Two unequal rooms joined by one door

The hard box 0 < x < 14, 0 < y < 9 has a thin hard wall at x = 8, open for 1 < y < 7. Bound the lowest levels of the continuum −∇².

Bounds, including those on the lowest level's shift, are rounded outwards (lower ones down, upper ones up). Gaps, percentages and the shift come from the printed numbers.

Without the wall, the first levels are 277π²/15876 = 0.1722 and 130π²/3969 = 0.3233. With the door shut, the first is 145π²/5184 = 0.27606. At energy E, the mode sin qy with q = mπ/9 has κ = √(q² − E), and with unit value at the wall and zero at both ends, its slope drops there by D = κ(coth 8κ + coth 6κ).

Weinstein's method lowers the levels by relaxing ψ = 0 on the wall to the single condition ∫gψ dy = 0. Take g = 1 on (0, 0.75), 8 on (0.75, 1), 12 on (7, 7.25) and 2 on (7.25, 9), so that G = ∫g sin qy dy = [1 + 7 cos(3q/4) − 8 cos(q) + 12 cos(7q) − 10 cos(29q/4) − 2 cos(9q)]/q. At E = 0.197:

m | κ | D | G | G²/D ≤
1 | 0.27414i | −0.2170 | 3.5607 | −58.42
2 | 0.53888 | 1.0796 | −3.4415 | 10.98
3 | 0.9485 | 1.897 | 7.030 | 26.06
4 | 1.324 | 2.648 | −1.794 | 1.22
5 | 1.688 | 3.376 | 4.306 | 5.50
6 | 2.047 | 4.094 | 2.703 | 1.79
7 | 2.403 | 4.806 | 0.412 | 0.04
8 | 2.757 | 5.514 | 3.751 | 2.56
9 | 3.110 | 6.220 | 0.357 | 0.03
10 | 3.4623 | 6.925 | −0.057 | 0.01

The later terms add at most 9.21, for a total of at most −1.02. A negative total means that the constraint removes the one level below E, so λ₁ ≥ 0.197. From above, let ψ solve −∇²ψ = Eψ in each room. Across the door it is piecewise linear, with 0 at the ends and 1 at 1.5, 2 at 4 and 1 at 6.5. Its transform is F = [−2 sin(q) + 8/5 sin(3q/2) + 4/5 sin(4q) + 8/5 sin(13q/2) − 2 sin(7q)]/q². At E = 0.203:

m | κ | D | F | F²D ≤
1 | 0.284874i | −0.2837 | 6.926 | −13.60
2 | 0.5333 | 1.069 | 1.575 | 2.66
3 | 0.9453 | 1.891 | −1.602 | 4.86
4 | 1.3216 | 2.643 | 0.068 | 0.02
5 | 1.686 | 3.372 | −0.4842 | 0.80
6 | 2.0454 | 4.091 | −0.316 | 0.41
7 | 2.4016 | 4.803 | −0.112 | 0.07
8 | 2.756 | 5.512 | −0.663 | 2.43
10 | 3.4615 | 6.923 | 0.028 | 0.01
11 | 3.813 | 7.626 | −0.101 | 0.08

The modes that the table skips have F = 0. The later terms add at most 2.03, for a total of at most −0.23. This has the sign of ∫|∇ψ|² − Eψ², so λ₁ ≤ 0.203. With several functions of each kind the sums become matrices, whose negative eigenvalues count the levels. The first row below starts afresh, with a constant g on each piece of wall and a single hat function in each door, and later rows subdivide these, most finely near the wall's tips.

functions g, ψ | λ₁ | λ₂ | λ₃ | λ₄ | λ₁'s gap/shift | time
2, 1 | 0.191 to 0.214 | 0.3273 to 0.3338 | 0.575 to 0.595 | 0.603 to 0.645 | 30% | 80 ms
7, 5 | 0.1979 to 0.2016 | 0.3289 to 0.3300 | 0.5790 to 0.5842 | 0.6144 to 0.6239 | 4.8% | 0.1 s
13, 11 | 0.19869 to 0.19941 | 0.3291 to 0.3294 | 0.5797 to 0.5806 | 0.6154 to 0.6168 | 0.93% | 0.2 s
27, 23 | 0.198918 to 0.198995 | 0.3291 to 0.3292 | 0.5798 to 0.5801 | 0.6157 to 0.6160 | 0.10% | 0.3 s

The shift of λ₁ from the shut room is 0.07706 to 0.07715, and the table divides by the first. That is 74% of what removing the wall would give, with 67% of it open.